Weighted cluster bounds for the extended Hubbard model on the kagome lattice at n = 1

Spin-½ electrons move on an infinite two-dimensional lattice with sites A, B and C in each cell. Each cell's bonds, with the far end's cell offset in brackets, are A–B, A–C, B–C, B–A(1,0), C–A(0,1), B–C(1,−1). Each site has four bonds.

  H = Σ_bonds [−t T_ij + V q_i q_j] + Σ_sites (U/2) q_i²,

with T_ij = Σ_σ (c†_iσ c_jσ + h.c.) and q_i = n_i − 1. Here t = 1, V = 2 and U = 5. There is n = 1 electron per site, and e is the ground-state energy per site. How well do clusters of 2 to 9 sites bound e from below?

Bounds are rounded outwards (lower ones down, upper ones up), and levels are rounded down unless marked “about”. Unless stated otherwise, gaps and percentages come from the printed numbers.

Single bonds. Sharing each site's terms equally among its bonds writes H as a sum of two-site operators h.
  6 per cell: h = −T_12 + 2 q_1 q_2 + 0.625(q_1² + q_2²). Its covalent and even ionic singlets form [[0, −2], [−2, −0.75]]. With N = 0 to 4 electrons the lowest levels are 3.25, −0.375, −0.375 − 0.125√265 ≥ −2.4099, −0.375 and 3.25.
A bond holds N = 2 on average, and that level lies on the levels' lower convex hull, so e ≥ 2 × [−2.4099] = −4.8198.

Upper bounds come from trial states. Uncorrelated sites, filled at random so as to minimize just the on-site terms, have energy 0. A Hartree–Fock state in a tripled cell (local spins up to 0.12, hardly any net spin) gives e ≤ −0.8521. Separate strips holding 8/9 of the bonds, in matrix-product states of bond dimension 120, give e ≤ −0.8889. A gap is the distance from a lower bound to −0.8889, relative to the energy 0.8889 gained over the uncorrelated sites.

Anderson's clusters. Averaging a ground state over the lattice's symmetries keeps its energy and gives equivalent terms equal means. All sites are equivalent. So if a cluster operator h has the same total coefficient, for each type of term, as one cell of H − μ Σ q_i, then 3e = ⟨h⟩, which is at least the lowest level λ of h over all sectors of particle number and Sᶻ. Each bound has its own best μ, and a cluster's means refer to a mixture of the lowest states of h with the right density. The table gives the lower bound on e when each total is shared equally, and when the shares are optimized. Sites are named by position, so B10 is site B of cell (1,0).
row | sites | shape | bonds | largest sector | equal weights | optimized | gap | seconds
(a) | A00 B00 C00 | triangle | 3 | 9 | −1.7874 | −1.7874 | 101% | <0.1
(b) | A00 B00 C00 A01 | triangle, one dangling site | 4 | 36 | −2.0922 | −1.6210 | 82% | <0.1
(c) | A01 B01 C01 C10 A11 | two triangles | 6 | 100 | −1.5545 | −1.4099 | 59% | 0.1
(d) | A01 B01 C01 A02 C10 A11 | two triangles, one dangling site | 7 | 400 | −1.7729 | −1.4078 | 58% | 0.6
(e) | A01 B01 C01 A10 B10 C10 A11 | three triangles | 9 | 1225 | −1.5077 | −1.3438 | 51% | 1
(f) | A01 B01 C01 A02 B02 C10 A11 C11 | two triangles, 6-ring | 10 | 4900 | −1.7933 | −1.4036 | 58% | 9
(g) | A01 B01 C01 A02 C10 A11 B11 C11 | three triangles, one dangling site | 10 | 4900 | −1.6580 | −1.3435 | 51% | 12
(h) | A01 B01 C01 A10 B10 C10 A11 B11 C11 | four triangles | 12 | 15876 | −1.4544 | −1.2389 | 39% | 24
With equal weights (b), (d), (f) and (g) each lose to some smaller cluster. Optimized, (c) with 5 sites beats every equal-weight row.

Number the sites as listed, from 1. Row (b) has bonds 12 13 23 34. Its optimized weights, at μ = 1.02, round to
  h = −1.3 T_12 − 3.63(T_13 + T_23)/2 − 1.07 T_34 + 2.69(q_1² + q_2²)/2 + 4.59 q_3² + 0.22 q_4² + 2.09 q_1 q_2 + 8.73(q_1 q_3 + q_2 q_3)/2 + 1.18 q_3 q_4 − 2.32(q_1 + q_2)/2 − 1.08 q_3 + 0.34 q_4.
With 0, 1, 2, … electrons the lowest levels are about 22.56, 5.88, −3.81, −4.856, −4.864, −4.869, −4.24, 2.19, 16.44. The proved minimum gives e ≥ −4.8690/3 = −1.6230. A separate certificate, not shown, has less rounded coefficients, and its own minimum over all particle numbers gives −1.6210.

Row (c) has bonds 12 13 23 24 25 45. Its optimized weights, at μ = 0.33, round to
  h = −5.66(T_12 + T_23 + T_24 + T_25)/4 − 0.34(T_13 + T_45)/2 + 3.21(q_1² + q_3² + q_4² + q_5²)/4 + 4.29 q_2² + 9.32(q_1 q_2 + q_2 q_3 + q_2 q_4 + q_2 q_5)/4 + 2.68(q_1 q_3 + q_4 q_5)/2 − 0.5(q_1 + q_3 + q_4 + q_5)/4 − 0.49 q_2.
The levels are about 20.49, 5.60, −2.28, −3.44, −4.229, −4.234, −4.230, −3.28, −2.48, 4.57, 18.51. The proved minimum gives e ≥ −4.2339/3 = −1.4113. A separate certificate with less rounded coefficients gives −1.4099.

Row (d) has bonds 12 13 23 25 26 34 56. Its optimized weights, at μ = 0.38, round to
  h = −1.38 T_12 − 0.26 T_13 − 1.43 T_23 − 2.66(T_25 + T_26)/2 − 0.09 T_34 − 0.18 T_56 + 0.75 q_1² + 4.3 q_2² + 0.9 q_3² + 0.04 q_4² + 1.51(q_5² + q_6²)/2 + 2.33 q_1 q_2 + 1.27 q_1 q_3 + 2.37 q_2 q_3 + 4.74(q_2 q_5 + q_2 q_6)/2 + 0.07 q_3 q_4 + 1.22 q_5 q_6 − 0.16 q_1 − 0.54 q_2 − 0.2 q_3 + 0.02 q_4 − 0.26(q_5 + q_6)/2.
The levels are about 20.64, 5.63, −2.26, −3.37, −4.15, −4.217, −4.227, −4.226, −4.08, −3.28, −2.51, 4.40, 18.36. The proved minimum gives e ≥ −4.2269/3 ≥ −1.4090. A separate certificate with less rounded coefficients gives −1.4078.

Row (e) has bonds 12 13 23 26 27 45 46 56 67. In its certificate, at μ = 0.48, h is the sum over rows of the coefficient times the average of the operators.
operators | equal share | mean at equal shares (uncertified) | optimized coefficient, rounded
T_ij, total −6:
  T_12, T_23, T_46, T_56 | 4/9 | 0.92 | −3.43
  T_13, T_45 | 2/9 | 1.08 | −0.51
  T_26 | 1/9 | 0.62 | −1.18
  T_27, T_67 | 2/9 | 1.12 | −0.88
q_i², total 7.5:
  q_1², q_3², q_4², q_5² | 4/7 | 0.37 | 0.99
  q_2², q_6² | 2/7 | 0.49 | 5.61
  q_7² | 1/7 | 0.37 | 0.9
q_i q_j, total 12:
  q_1 q_2, q_2 q_3, q_4 q_6, q_5 q_6 | 4/9 | −0.15 | 3.91
  q_1 q_3, q_4 q_5 | 2/9 | −0.16 | 0.39
  q_2 q_6 | 1/9 | −0.07 | 2.9
  q_2 q_7, q_6 q_7 | 2/9 | −0.17 | 4.8
q_i, total −1.44:
  q_1, q_3, q_4, q_5 | 4/7 | 0.05 | −0.86
  q_2, q_6 | 2/7 | −0.15 | −0.76
  q_7 | 1/7 | 0.09 | 0.18
The levels are about 20.94, 9.11, 1.00, −2.02, −3.91, −3.992, −4.030, −4.032, −4.032, −3.89, −3.74, −2.61, −0.22, 7.05, 18.06. The proved minimum gives e ≥ −4.0322/3 ≥ −1.3441. A separate certificate with less rounded coefficients gives −1.3438. Equal weights let ⟨T_27⟩ exceed ⟨T_26⟩ by 0.50, and the optimum brings both to about 0.93.

Reweighting (e) gains 0.1639, or 26% of its gap at equal weights. By the unrounded bounds of separate runs, reweighting only T_ij gives 34% of that gain, only q_i² gives 22%, only q_i gives 16% and only q_i q_j gives 5%. Reweighting all but T_ij gives 68%, all but q_i² gives 42%, all but q_i gives 90% and all but q_i q_j gives 81%.

The gap 0.4549 of (e) splits among the terms of H by the difference of their uncertified means:
term | coefficient per site | mean in the bound | in the best trial state | part of the gap
T_ij | −2 | 0.9293 | 0.7086 | 0.441
q_i² | 2.5 | 0.4062 | 0.3449 | −0.153
q_i q_j | 4 | −0.1252 | −0.0835 | 0.167

Result: −1.2389 ≤ e ≤ −0.8889, a gap of 39%. The lower bound comes from row (h), by a separate certificate that is not shown. The best mean-field energy found, −0.8521, is too high by 0.0368 to 0.3868.